Seven quantum particles joined as a network of 18 bonds: bounds from springs

Seven distinguishable particles of mass 1, except that number 7 has mass 10, move in the two-dimensional continuum at zero total momentum. They are bonded along 12, 13, 14, 15, 17, 24, 25, 26, 27, 34, 35, 36, 37, 46, 47, 56, 57, 67, and H = Σpᵢ²/2mᵢ + Σ_bonds v(r), with ħ = 1. Bound the ground-state energy E for v = −1/r and v = r⁴.

Bounds are rounded outwards (lower ones down, upper ones up), and the constants in their formulas in the safe direction. Percentages come from the printed numbers.

If the kinetic energy is at least Σap², with each p conjugate to its bond, then E is at least the sum of the lowest levels e(a) of ap² + v. The naive split divides each particle's 1/2m equally among its bonds. Any springs kr²/2 on the bonds give a split that wastes nothing: if their ground state has ⟨r²⟩ = D on a bond, then a = kD²/2 and p = Σₗ⟨rₗ·r⟩pₗ/⟨r²⟩ (optimized Hall–Post). In the tables D, a and e are rounded down in turn, and sums count each bond of a row. For k = 1 the normal modes' z = ω² solve (5z − 8)(z − 5)³(z − 7)² = 0, and are 1.60, 5, 5, 5, 7, 7, so Σω = ΣD ≈ 13.26.
bonds | naive a | D | a
12, 13, 14, 15, 24, 25, 26, 34, 35, 36, 46, 56 | 1/10 + 1/10 = 1/5 | 0.82517 | 0.34045
17, 27, 37, 47, 57, 67 | 1/10 + 1/120 = 13/120 | 0.56041 | 0.15702

For v = −1/r, scaling gives e(a) = −1/a. The best springs obey k ∝ 1/D^(3/2), solved by iteration (0.07 s) and rounded.
bond | naive e | e at k = 1 | tuned k | D | a | e
12 (×12) | −5.000 | −2.938 | 0.48 | 1.0928 | 0.2866 | −3.490
17 (×6) | −9.231 | −6.369 | 1 | 0.6726 | 0.2261 | −4.423
Summing over bonds gives E ≥ −115.386 (naive), −73.470 (k = 1) and −68.418 (tuned k). Parabolas α + 11 kr²/2 that touch v lie above it, so envelope theory gives Σα + Σω ≤ −51.359 + 10.331 × √11, and E ≤ −17.094. A Gaussian with variances sD has ⟨H⟩ ≤ 2.5828/s − 23.555/√s, so E ≤ −53.705 at s = 0.0481. Write it as exp(−ρ²/4s). Any function of this hyperradius ρ sees at most −0.86094∇² − 76.369/ρ in 12 dimensions, the operator that reproduces those terms, so E ≤ −55.985.
Thus −68.418 ≤ E ≤ −55.985. Relative to the best upper bound, the three splits fall short by 106%, 31% and 22%, and the envelope misses by 69%. Tuning the springs closes 29% of the gap left at k = 1.

For v = r⁴, scaling gives e(a) ≥ 2.34482 a^(2/3). The best springs obey k ∝ D, solved by iteration (0.09 s) and rounded.
bond | naive e | e at k = 1 | tuned k | D | a | e
12 (×12) | 0.801 | 1.1432 | 1 | 0.84604 | 0.35789 | 1.1819
17 (×6) | 0.532 | 0.6824 | 0.72 | 0.60718 | 0.13272 | 0.6100
Summing over bonds gives E ≥ 12.804 (naive), 17.8128 (k = 1) and 17.8428 (tuned k). Parabolas α + 2.25 kr²/2 that touch v lie below it, so envelope theory gives Σα + Σω ≥ −4.782 + 12.775 × √2.25, and E ≥ 14.380. A Gaussian with variances sD has ⟨H⟩ ≤ 3.1939/s + 86.413 s², so E ≤ 18.121 at s = 0.264. Functions of its hyperradius see at most −1.0647∇² + 0.51437 ρ⁴ in 12 dimensions, so E ≤ 18.037.
Thus 17.8428 ≤ E ≤ 18.037. Relative to the best upper bound, the three splits fall short by 29%, 1.2% and 1.1%, and the envelope misses by 20%. Tuning the springs closes 13% of the gap left at k = 1.